Temple's bound for LiHe⁴⁺ as a diatomic

Nuclei 1,2, of charges 3, 2, are fixed on the z axis at 0 and 2. An electron in ℝ³, at distances r₁, r₂ from them, has H = −½Δ − 3/r₁ − 2/r₂ in atomic units. We enclose its ground energy E from a trial function's mean ⟨H⟩ and variance σ².

Bounds are rounded outwards (lower ones down, upper ones up), and gaps come from the printed numbers. Each basis's ⟨H⟩ and Eckart's numerator are rounded up, and ρ and Eckart's denominator down.

The point group is C∞v, and no two sites are equivalent. The distances, which the sums use unrounded, are
site | to 1 | to 2 | others' charge/distance, summed | ⟨H⟩ in its 1s orbital
1 | 0 | 2 | 1.00 | −5.50
2 | 2 | 0 | 1.50 | −3.50

The ground state has no node, so the group leaves it unchanged, and all trial functions below are invariant too. If ρ is at most the next level of that symmetry, then ⟨(H−E)(H−ρ)⟩ ≥ 0, so E ≥ ⟨H⟩ − σ²/(ρ − ⟨H⟩) once ⟨H⟩ < ρ. Birman–Schwinger with N Sturmian shells on each of the 2 sites and a bounded tail certifies these floors under the first three such levels:
N | lowest | second | third | time
2 | −6.73 | −4.52 | −2.57 | 10 ms
4 | −5.87 | −3.72 | −2.14 | 10 ms
6 | −5.66 | −3.59 | −2.00 | 20 ms
8 | −5.59 | −3.56 | −1.95 | 20 ms
12 | −5.54 | −3.54 | −1.93 | 50 ms
20 | −5.518 | −3.524 | −1.913 | 0.2 s
So take ρ = −3.53.

As a first trial function u, add up
2e^(−0.8r₁²) + 10e^(−4r₁²) + 8e^(−25r₁²).
With T = −½Δ and V = T − H, normalized u has ⟨T⟩ = 4.67, ⟨V⟩ = 10.12, ‖Tu‖² = 77.6, 2⟨Tu,Vu⟩ = 204.1 and ⟨V²⟩ = 176.6. So ⟨H⟩ is in [−5.45, −5.44] and σ² = ‖Hu‖² − ⟨H⟩² ≈ 77.6 − 204.1 + 176.6 − 29.6, from unrounded integrals, is at most 20.6, which gives E ≥ −5.45 − 20.6/1.91 ≥ −16.3.

Now give each site Gaussians with exponents 0.2×2.5ʲ, j = 0–31 for s, 1–10 for p, 1–6 for d and 2–4 for f, and keep their combinations of that symmetry; the interval integrals take 0.6 s. Temple uses the Ritz vector, and Lehmann's bound is Temple's maximized over the basis, which grows in j or in angular momentum, whichever gives the smaller σ². The split is the percentage of σ² within 0.04 of a site, from 0.04 to 0.4, and beyond 0.4 (uncertified).
basis | size | ⟨H⟩ | σ² ≤ | split | Temple | Lehmann | its gap/(−E)
s, j≤3 | 8 | −5.067 | 19.9 | 38/54/8 | −18.02 | −13.67 | 156%
s, j≤6 | 14 | −5.489 | 15.2 | 87/13/<1 | −13.25 | −10.25 | 86%
s, j≤10 | 22 | −5.502 | 3.08 | 98/1/1 | −7.07 | −6.79 | 23%
s, j≤15 | 32 | −5.502 | 0.351 | 91/1/8 | −5.68 | −5.68 | 3.2%
s, j≤20 | 42 | −5.5022 | 0.0637 | 51/5/44 | −5.535 | −5.531 | 0.52%
s, j≤25 | 52 | −5.5022 | 0.0346 | 9/9/82 | −5.520 | −5.516 | 0.25%
sp, j≤25 | 72 | −5.50894 | 0.00734 | 46/4/50 | −5.5127 | −5.5119 | 0.054%
spd, j≤25 | 84 | −5.50934 | 0.00385 | 85/2/13 | −5.5113 | −5.5113 | 0.036%
spd, j≤31 | 96 | −5.509342 | 0.000800 | 29/7/64 | −5.50975 | −5.50971 | 0.0067%
spdf, j≤31 | 102 | −5.509363 | 0.000511 | 43/8/49 | −5.50963 | −5.50961 | 0.0045%
In the last row Temple's bound is 0.000511/1.98 ≈ 0.00026 under ⟨H⟩, and beats the Sturmian floor −5.518.

Raising the top exponent from 1907 to 186265 divides σ² by 8.8 and lifts Temple's bound by 1.4, while the unrounded ⟨H⟩ moves by 6×10⁻⁵. A missing cusp costs variance in proportion to (charge × ψ)² at the site. The best ψ has |ψ| = 2.9 at {1} and |ψ| = 0.062 at {2}, which, counting every site, predicts shares of 100% and <1%; within 0.04 of the sites, the row s, j≤10 has 100% and <1%. In the row s, j≤6, Lehmann's vector cuts Temple's error, measured from −5.509363, 1.6-fold although only 74% of it is the wanted state; 18% is the last row's second Ritz state, at −3.52.

Leaving out some of the 102 functions moves the two unrounded bounds as follows:
left out | ⟨H⟩ rises by | Lehmann falls by
j>10 | 6.0×10⁻⁵ | 1.1
exponents up to 0.5 | 0.0033 | 0.0046
p | 0.0057 | 0.0032
d | 0.00040 | 0.00061
f | 2.1×10⁻⁵ | 0.00010
those on {1} | 1.8 | 1.3
those on {2} | 0.00091 | 0.00059

With ρ = −4.52 from N = 2, Temple's last gap would be 0.00052 in place of 0.00026. Lehmann's method with two levels under ρ = −1.92 gives E ≥ −5.50950. Its floor for the second level of this symmetry, with the second Ritz value, puts that level in [−3.52007, −3.51985], which is [1.98929, 1.98965] above E. By Eckart's inequality, at most (⟨H⟩ − E)/(ρ − E) ≤ 0.00014/1.97 ≤ 7.2×10⁻⁵ of the last Ritz vector's squared norm lies outside the true state. Altogether −5.5095 ≤ E ≤ −5.509363.